Weighted clusters for the spin-1/2 Heisenberg model in a field on the hyperoctagon lattice, h = 1

Spins 1/2 sit on the infinite hyperoctagon lattice (the cubic three-coordinated net (10,3)-a). Its 3D cell has four sites (A1 to A4), and A3(0,1,0) is A3 shifted by (0,1,0) cells. Each cell's six bonds are equivalent, with J = 1: A1–A2, A1–A3(0,1,0), A1–A4(0,0,−1), A2–A3, A2–A4, A3–A4(1,0,0).
H = Σ J Sᵢ·Sⱼ − h Σ Sᶻᵢ counts each bond once, with h = 1 and ħ = 1. Bound the ground-state energy per site, e.

Bounds are rounded outwards (lower ones down, upper ones up), and a tiny safety margin can shift even round values. Unless stated otherwise, gaps and percentages come from the printed numbers.

Let c be the mean of ⟨S·S⟩ over the bonds and m that of ⟨Sᶻ⟩ over the sites. Then e = 1.5 c − m. Let each bond take the field (1/3)|J| from each end. One bond splits by its total Sᶻ, with levels −0.75, 0.25, −1/12, 7/12. Term by term, e ≥ −(3/2) × 0.75 = −1.1250.

Any state bounds e from above. These repeat a unit along the given cell vectors, perhaps with commuting or disjoint gates on top, so that interval arithmetic can evaluate them on the infinite lattice.
optimized unit | repeated by | e ≤
eight unentangled spins | (1,1,0) (1,0,1) (0,1,1) | −0.4583
eight spins with 12 commuting gates exp(−iθSᶻSᶻ), one a bond, in local axes | (1,1,0) (1,0,1) (0,1,1) | −0.5727
one 16-site cluster | (1,1,2) (1,−1,0) (0,1,−1) | −0.5558
one 16-site cluster joined by four 4-site gates | (2,2,0) (1,0,1) (0,1,1) | −0.5907

For Anderson's cluster bound, spread one cell's total couplings, 6 for c and −4 for m, over the matching terms in a cluster, to make an operator W. Averaged over its symmetry copies, ⟨W⟩ = 4e in the ground state, so e ≥ λ/4 for its lowest eigenvalue λ. The weights can be tuned, and other terms added with weights that cancel over equivalent places, since neither changes that average. These are six of 28 clusters tried with tuned weights, each the best trade-off of bound and simplicity in its size range, except V, picked as a weaker contrast:
I, A1 with its three neighbours: A1, A2, A3(0,1,0), A4(0,0,−1)
II, a bond with its four neighbours: A1, A2, A3, A4, A3(0,1,0), A4(0,0,−1)
III, A1 with its three neighbours and four further sites: A1, A2, A3(0,1,0), A4(0,0,−1), A2(0,1,0), A2(0,0,−1), A3(−1,0,−1), A4(1,1,0)
IV, A1 with its three neighbours and eight further sites: A1, A2, A3(0,1,0), A4(0,0,−1), A2(0,1,0), A2(0,0,−1), A3(−1,0,−1), A4(1,1,0), A3, A4, A3(−1,0,0), A4(1,0,0)
V, a decagon with two of its ten neighbours: A1, A2, A3, A4(1,0,0), A2(1,0,0), A1(1,0,0), A4(1,0,−1), A3(0,0,−1), A2(0,0,−1), A4(0,0,−1), A4, A2(1,0,−1)
VI, a bond with its four neighbours and eight further sites: A1, A2, A3, A4, A3(0,1,0), A4(0,0,−1), A3(−1,0,0), A4(1,0,0), A3(−1,0,−1), A4(1,1,0), A1(0,−1,0), A1(0,0,1), A2(0,1,0), A2(0,0,−1)

The table has certified lower bounds on e, with the number of free weights in brackets. The gap is from a row's best bound to the best trial state's energy, relative to that energy's magnitude, 0.5907.
cluster | sites | bonds | equal weights | tuned weights | added pair terms | added three-site terms | gap | seconds
I | 4 | 3 | −0.8751 | −0.6836 (1) | none free | none free | 16% | <0.1
II | 6 | 5 | −0.7856 | −0.6625 (2) | −0.6502 (6) | −0.6425 (11) | 8.8% | 0.3
III | 8 | 7 | −0.7611 | −0.6485 (7) | −0.6276 (25) | −0.6251 (82) | 5.8% | 0.9
IV | 12 | 11 | −0.7607 | −0.6333 (11) | −0.6208 (61) | not run | 5.1% | 7
V | 12 | 12 | −0.7171 | −0.6663 (6) | −0.6356 (24) | −0.6301 (82) | 6.7% | 9
VI | 14 | 13 | −0.7694 | −0.6264 (6) | −0.6138 (36) | not run | 3.9% | 11
On VI, tuned weights close 80% of the gap from −0.7694 and added pair terms 7.1%. The 8 sites of III beat the 12 of V by 0.005.

Number the sites of VI from 1 to 14. Each row's terms share its weight evenly.
for | terms | equal weight | mean in a ground state of that W | tuned weight
c | 1–2 | 6/13 | 0.025 | 1.19
c | 1–5, 1–6, 2–3, 2–4 | 24/13 | −0.376 | 3.13
c | 3–8, 4–7, 5–10, 6–9 | 24/13 | −0.416 | 0.84
c | 3–11, 4–12, 5–13, 6–14 | 24/13 | −0.416 | 0.84
m | 1, 2 | −4/7 | 0.322 | −1.99
m | 3, 4, 5, 6 | −8/7 | −0.220 | −1.59
m | 7, 8, 9, 10 | −8/7 | 0.405 | −0.21
m | 11, 12, 13, 14 | −8/7 | 0.405 | −0.21
Equal weights let c be −0.416 on 3–8 but 0.025 on the equivalent 1–2. Tuning gives these two terms the weights 0.21 and 1.2, and both means become −0.347 in a mixture of the tuned W's lowest states. For total Sᶻ = −1, 0, 1, 2, 3, W's lowest levels are −2.4587, −2.4902, −2.5056, −2.5048, −2.4801, and no other sector goes below the least of them. With these rounded weights, interval Cholesky factorization proves W ≥ −2.5057, so e ≥ −0.6265. The table's −0.6264 comes from a separate certificate, with the weights tuned to seven decimals.

That optimum still tells apart operators that the lattice makes equivalent. Added terms equalize the sets (a) and (b) in turn, each the best of up to four tried, using eight of the 30 further free weights.
set | added terms | mean just before its turn | weight
(a) | SˣSˣ + SʸSʸ on 1–3, 1–4, 2–5, 2–6 | 0.147 | −0.4
(a) | SˣSˣ + SʸSʸ on 1–9, 1–10, 2–7, 2–8 | 0.159 | −0.24
(a) | SˣSˣ + SʸSʸ on 1–13, 1–14, 2–11, 2–12 | 0.159 | −0.23
(a) | SˣSˣ + SʸSʸ on 3–4, 5–6 | 0.170 | 0.29
(a) | SˣSˣ + SʸSʸ on 7–12, 8–11, 9–14, 10–13 | 0.250 | 0.58
(b) | Sᶻ₁Sᶻ₃, Sᶻ₁Sᶻ₄, Sᶻ₂Sᶻ₅, Sᶻ₂Sᶻ₆ | 0.026 | 0.14
(b) | Sᶻ₁Sᶻ₉, Sᶻ₁Sᶻ₁₀, Sᶻ₂Sᶻ₇, Sᶻ₂Sᶻ₈ | 0.025 | −0.29
(b) | Sᶻ₁Sᶻ₁₃, Sᶻ₁Sᶻ₁₄, Sᶻ₂Sᶻ₁₁, Sᶻ₂Sᶻ₁₂ | 0.025 | −0.29
(b) | Sᶻ₃Sᶻ₄, Sᶻ₅Sᶻ₆ | 0.029 | 0.23
(b) | Sᶻ₈Sᶻ₁₁, Sᶻ₇Sᶻ₁₂, Sᶻ₁₀Sᶻ₁₃, Sᶻ₉Sᶻ₁₄ | 0.085 | 0.21
The eight earlier weights are now 1.13, 3.09, 0.89, 0.89, −1.87, −1.69, −0.22, −0.22. With this rounding, W ≥ −2.4692, so e ≥ −0.6173, a gain of 0.0092. With unrounded weights, the two steps bring 81% and 19% of the gain. The table's −0.6138 comes from a separate certificate, with all 36 free weights tuned to seven decimals.

The best lower bound is the table's entry for VI with added pair terms, whose certificate isn't printed. So −0.6138 ≤ e ≤ −0.5907, which is 0.1324 to 0.1555 below the unentangled state's −0.4583. Diagonalizing 16 sites with periods (1,2,1) (1,0,1) (1,0,−1) gives an uncertified −0.6092.
uncertified mean | optimum of cluster VI | best trial state | difference × coefficient in e
c | −0.3404 | −0.3187 | 0.0326
m | 0.1032 | 0.1126 | −0.0094
The last column adds up to 0.0232, which differs from cluster VI's gap of 0.0231 owing to rounding.

Retuning cluster IV, without added terms, at other values of h gives these bounds, beside its uncertified means:
h | e ≥ | c | m
0.25 | −0.5837 | −0.38 | 0.03
0.5 | −0.5934 | −0.38 | 0.05
0.75 | −0.6103 | −0.37 | 0.08
1.25 | −0.6637 | −0.33 | 0.14
1.5 | −0.7022 | −0.30 | 0.17
2 | −0.8002 | −0.22 | 0.24
Used as a trial state at another h, the original ground state has energy e + (−m)(h − 1), which can't be below that row's bound. Since e ≤ −0.5907, h = 2 gives m ≤ (−0.8002 + 0.5907)/(−1) ≤ 0.210 and h = 0.25 gives m ≥ (−0.5837 + 0.5907)/0.75 ≥ 0.009.